First hole band in a continuum model of twisted bilayer MoS₂ at 1.5°

Take a moiré period of 12.1 nm and a mass of 0.55 mₑ, rounded so that a wave p = (h, j), in reciprocal vectors 60° apart, costs 25|p|² = 25(h² + hj + j²) meV. Summing over g = (1, 0), (−1, 1), (0, −1), and with illustrative couplings, one valley's holes see −22 Σ cos(g·r + 90°) in layer 1 and −22 Σ cos(g·r − 90°) in layer 2. Tunnelling out of layer 2 multiplies by −13 Σ exp(iq·r), over q = (−1/3, −1/3), (2/3, −1/3), (−1/3, 2/3). Bloch vector k has p = k + G + K in layer 1 and k + G − K in layer 2, with K = (1/3, 1/3). G is any reciprocal vector. With bands E₁(k) ≤ E₂(k) ≤ …, bound the first one's width W and the gap Δ = min E₂ − max E₁, and test whether the band is topological.

Bounds not marked as approximate are rounded outwards (lower ones down, upper ones up), scaled squared distances up and margins down. Percentages and bounds on W and Δ come from the printed numbers.

The potential is at least −57.2 and the tunnelling at most 39 in norm, so H ≥ 25|p|² − 96.2. Using that on the waves beyond a cutoff, in the Schur complement, gives a lower matrix to set against Ritz's. At Γ and ±K, combine each wave with its turns by 120°, which takes (1, 0) to (−1, 1), and by 240°, weighted by 1, ωᵐ and ω²ᵐ, with ω = exp(2πi/3). H conserves this rotation index m, and the waves with |p|² ≤ 1/3 give these small matrices:

k | m | layer: diagonal entry | size of coupling | lowest level ≤ | with more waves
Γ | 0 | 1: 25/3 − 22 cos 90° = 25/3; 2: 25/3 − 22 cos 90° = 25/3 | 26 | −17.66 | [−22.45, −22.44]
Γ | 1 | 1: 25/3 − 22 cos 210° ≈ 27.39; 2: 25/3 − 22 cos 210° ≈ 27.39 | 13 | 14.39 | [−11.10, −11.09]
Γ | 2 | 1: 25/3 − 22 cos 330° ≈ −10.719; 2: 25/3 − 22 cos 330° ≈ −10.719 | 13 | −23.71 | [−27.88, −27.87]
K | 0 | 1: 25/3 − 22 cos 90° = 25/3; 2: 0 | 13√3 | −18.73 | [−28.90, −28.89]
K | 1 | 1: 25/3 − 22 cos 330° ≈ −10.719 | – | −10.71 | [−25.49, −25.48]
K | 2 | 1: 25/3 − 22 cos 210° ≈ 27.39 | – | 27.39 | [−8.69, −8.68]

Inversion with the layers swapped gives −K the levels of K, with the same m. In the whole zone |k| ≤ 1/√3, and one lower matrix serves for all levels below −21 if the omitted waves lie higher:

waves | omitted waves at least | upper − lower for E₁ and E₂ at the corners
24 | 25(√(13/3) − 1/√3)² − 96.2 ≈ −40 | no bound
42 | 25(√(19/3) − 1/√3)² − 96.2 ≈ −2 | up to about 2.0
72 | 25(√(31/3) − 1/√3)² − 96.2 ≈ 78 | up to about 0.0094
108 | 25(√(49/3) − 1/√3)² − 96.2 ≈ 204 | up to about 8.5×10⁻⁵

The symmetry k → −k, the rotations and a mirror with complex conjugation leave 1/12 of the zone, a triangle with corners Γ = (0, 0), M = (1/2, 0) and K = (1/3, 1/3). Cut it into cells, and let μ ≤ E₁ be the lower matrix's least eigenvalue. For any point c, μ − 25|k − c|² is concave in k, so its least value at the corners bounds the whole cell. With rounded entries, four triangles give E₁ ≥ −29.42:

corners | μ there | c | 25 × squared distance to c | least difference
Γ, (1/4, 0), (1/6, 1/6) | −27.88, −28.50, −28.60 | (0.12, 0.1) | 0.91, 0.35, 0.25 | −28.85
(1/6, 1/6), (1/3, 1/12), K | −28.60, −28.79, −28.90 | (0.28, 0.24) | 0.67, 0.48, 0.42 | −29.32
(1/4, 0), M, (1/6, 1/6) | −28.50, −28.87, −28.60 | (0.35, 0.07) | 0.55, 0.43, 0.64 | −29.30
(1/3, 1/12), M, K | −28.79, −28.87, −28.90 | (0.42, 0.17) | 0.57, 0.55, 0.51 | −29.42

From above, freeze each cell's lowest state at its centre. Its energy is convex in k, so the corners prove E₁ ≤ −27.30:

corners | frozen state's energy there
Γ, (1/4, 0), (1/12, 1/12) | −27.30, −28.05, −28.07
(1/12, 1/12), (1/4, 0), (1/6, 1/6) | −27.98, −28.28, −28.42
(1/6, 1/6), M, K | −28.03, −28.17, −28.25
(1/4, 0), M, (1/6, 1/6) | −28.30, −28.26, −28.16

E₂ is bounded from below like E₁, after adding to the lower matrix a large multiple of the projector on the centre's lowest state, which has rank one. Conversely, E₁ ≤ −28.89286 at K, E₁ ≥ −27.87114 at Γ and E₂ ≤ −25.48873 at K, so Δ ≤ 2.38241 and W ≥ 1.02172. The slack is the distance to that, as a share of it. Now bisect the worst cell repeatedly, each half keeping its parent's bound if that is better. Here the corner values and distances aren't rounded.

triangles, at most | min E₁ ≥ | max E₁ ≤ | min E₂ ≥ | W ≤ | slack | time
4 | −29.40 | −27.30 | −26.20 | 2.10 | 106% | 0.3 s
16 | −28.969 | −27.870 | −25.512 | 1.099 | 7.6% | 1.2 s
64 | −28.8958 | −27.8709 | −25.4888 | 1.0249 | 0.31% | 4.1 s
256 | −28.89289 | −27.87096 | −25.48877 | 1.02193 | 0.021% | 9.6 s

So 1.02172 ≤ W ≤ 1.02193 and 2.38219 ≤ Δ ≤ 2.38241 meV. The band is isolated, with Δ/W ≥ 2.3, and has m = 2, 0 and 0 at Γ, K and −K. Up to sign, their sum is the Chern number modulo 3, so it isn't zero.

As the phase varies from its 90°, these are the lowest state's m and the least margin by which it lies below the next:

phase | Γ | K | −K
10° | 0, by 37 | 0, by 37 | 0, by 37
40° | 0, by 31 | 0, by 33 | 0, by 33
70° | 0, by 12 | 0, by 16 | 0, by 16
100° | 2, by 4.7 | 0, by 1.5 | 0, by 1.5
130° | 2, by 4.7 | 0, by 0.77 | 0, by 0.77
160° | 2, by 7.6 | 0, by 1.9 | 0, by 1.9

So bands 1 and 2 touch at Γ between 70 and 100°.